20 free fermions in a polyomino of 14 squares

· · A B ·
C D E F ·
G H I J K
· L M N ·

A to N are unit squares. Spinless fermions fill the lowest 20 levels λₙ of the continuum −∇² in their union, which has hard walls. Bound each level and the total energy. Which level is sin πx sin πy?

Bounds are rounded outwards (lower ones down, upper ones up). Gaps and percentages come from the printed bounds.

With area 14, the Li–Yau bound on the sum is 2π×20²/14 ≥ 179.5. Cutting the region into rectangles, and freeing each side that isn't entirely wall, lowers every level. A rectangle's levels are π² times the sum of (half-waves/length)² along x and y:

piece | size | hard on | levels/π²
AB | 2×1 | left, right, top | (1/2)² + (1/2)² = 1/2; 1 + (1/2)² = 5/4; too high: (1/2)² + (3/2)² = 5/2
CG | 1×2 | left, bottom, top | (1/2)² + (1/2)² = 1/2; (1/2)² + 1 = 5/4; too high: (1/2)² + (3/2)² = 5/2
DEFHIJLMN | 3×3 | bottom | 0 + (1/6)² = 1/36; (1/3)² + (1/6)² = 5/36; 0 + (1/2)² = 1/4; (1/3)² + (1/2)² = 13/36; (2/3)² + (1/6)² = 17/36; 0 + (5/6)² = 25/36; (2/3)² + (1/2)² = 25/36; (1/3)² + (5/6)² = 29/36; 1 + (1/6)² = 37/36; (2/3)² + (5/6)² = 41/36; 1 + (1/2)² = 5/4; 0 + (7/6)² = 49/36; (1/3)² + (7/6)² = 53/36; 1 + (5/6)² = 61/36; (2/3)² + (7/6)² = 65/36; (4/3)² + (1/6)² = 65/36; too high: (4/3)² + (1/2)² = 73/36
K | 1×1 | right, bottom, top | (1/2)² + 1 = 5/4; too high: (3/2)² + 1 = 13/4

Hard partitions raise every level:

piece | size | levels/π²
AB | 2×1 | (1/2)² + 1 = 5/4; 1 + 1 = 2; too high: (3/2)² + 1 = 13/4
CG | 1×2 | 1 + (1/2)² = 5/4; 1 + 1 = 2; too high: 1 + (3/2)² = 13/4
DEFHIJLMN | 3×3 | (1/3)² + (1/3)² = 2/9; (1/3)² + (2/3)² = 5/9; (2/3)² + (1/3)² = 5/9; (2/3)² + (2/3)² = 8/9; (1/3)² + 1 = 10/9; 1 + (1/3)² = 10/9; (2/3)² + 1 = 13/9; 1 + (2/3)² = 13/9; (1/3)² + (4/3)² = 17/9; (4/3)² + (1/3)² = 17/9; 1 + 1 = 2; (2/3)² + (4/3)² = 20/9; (4/3)² + (2/3)² = 20/9; 1 + (4/3)² = 25/9; (4/3)² + 1 = 25/9; too high: (1/3)² + (5/3)² = 26/9
K | 1×1 | 1 + 1 = 2; too high: 1 + 2² = 5

Crouzeix–Raviart levels μₙ on triangles of diameter at most h give 1/λₙ ≤ 1/μₙ + (0.1893h)² (Liu). This proves λ₂₃ ≥ 25.9, which lets the Lehmann–Goerisch method turn 22 piecewise polynomial Ritz functions into lower bounds. Level by level, there are four lower bounds and two upper ones:

n | ≥ cut | ≥ enclosing 5×4 box | ≥ Liu | ≥ Lehmann | ≤ Ritz | ≤ partitioned
1 | 0.27 | 1.01 | 1.68 | 1.7006 | 1.7007 | 2.20
2 | 1.37 | 2.19 | 3.72 | 3.7531 | 3.7532 | 5.49
3 | 2.46 | 2.86 | 4.15 | 4.1813 | 4.1815 | 5.49
4 | 3.56 | 4.04 | 6.18 | 6.2446 | 6.2447 | 8.78
5 | 4.66 | 4.16 | 6.92 | 6.9777 | 6.9778 | 10.97
6 | 4.93 | 5.94 | 8.31 | 8.4142 | 8.4144 | 10.97
7 | 4.93 | 6.02 | 9.93 | 10.0642 | 10.0643 | 12.34
8 | 6.85 | 6.93 | 10.78 | 10.8999 | 10.9000 | 12.34
9 | 6.85 | 7.13 | 11.55 | 11.6963 | 11.6964 | 14.26
10 | 7.95 | 8.78 | 11.94 | 12.0910 | 12.0912 | 14.26
11 | 10.14 | 9.10 | 14.17 | 14.3794 | 14.3796 | 18.65
12 | 11.24 | 10.26 | 14.70 | 14.9287 | 14.9289 | 18.65
13 | 12.33 | 10.48 | 15.33 | 15.5637 | 15.5639 | 19.74
14 | 12.33 | 11.44 | 16.97 | 17.2287 | 17.2292 | 19.74
15 | 12.33 | 11.86 | 17.39 | 17.6692 | 17.6696 | 19.74
16 | 12.33 | 12.33 | 19.35 | 19.7391 | 19.7393 | 19.74
17 | 13.43 | 13.42 | 19.45 | 19.8498 | 19.8509 | 21.94
18 | 14.53 | 14.82 | 20.52 | 20.9040 | 20.9050 | 21.94
19 | 16.72 | 15.42 | 22.69 | 23.1352 | 23.1418 | 27.42
20 | 17.82 | 15.81 | 23.26 | 23.8070 | 23.8139 | 27.42

Below, bracketing sums the cut and partitioned columns, and the finer Liu row and the last row sum theirs. The other rows are separate runs. Rows with a polynomial degree use Lehmann–Goerisch and Ritz, on meshes that are plain or graded towards the re-entrant corners. Liu's totals are compared with the last upper bound.

method | size | total ≥ | total ≤ | gap/upper | time
bracketing | 4 and 4 pieces | 177 | 313 | 43% | –
Liu, h = 0.50 | 318 edges | 211.3 | – | 20% | 50 ms
Liu, h = 0.13 | 5304 edges | 258.9 | – | 1.7% | 0.7 s
degree 2 | 95 functions | no bound, as Ritz value 22 is 28.88 | 289.2 | – | 6 ms
degree 3 | 226 functions | 251 | 266 | 5.6% | 20 ms
degree 3, graded | 634 functions | 255.9 | 264.3 | 3.2% | 50 ms
degree 5, graded | 2976 functions | 263.227 | 263.247 | 0.0076% | 0.2 s

The function sin πx sin πy vanishes on every grid line, so 2π² = 19.739… is an exact level. Only the enclosure of λ₁₆ contains it, so it is that level, and simple. It has 14 nodal domains, where Courant's theorem allows 16.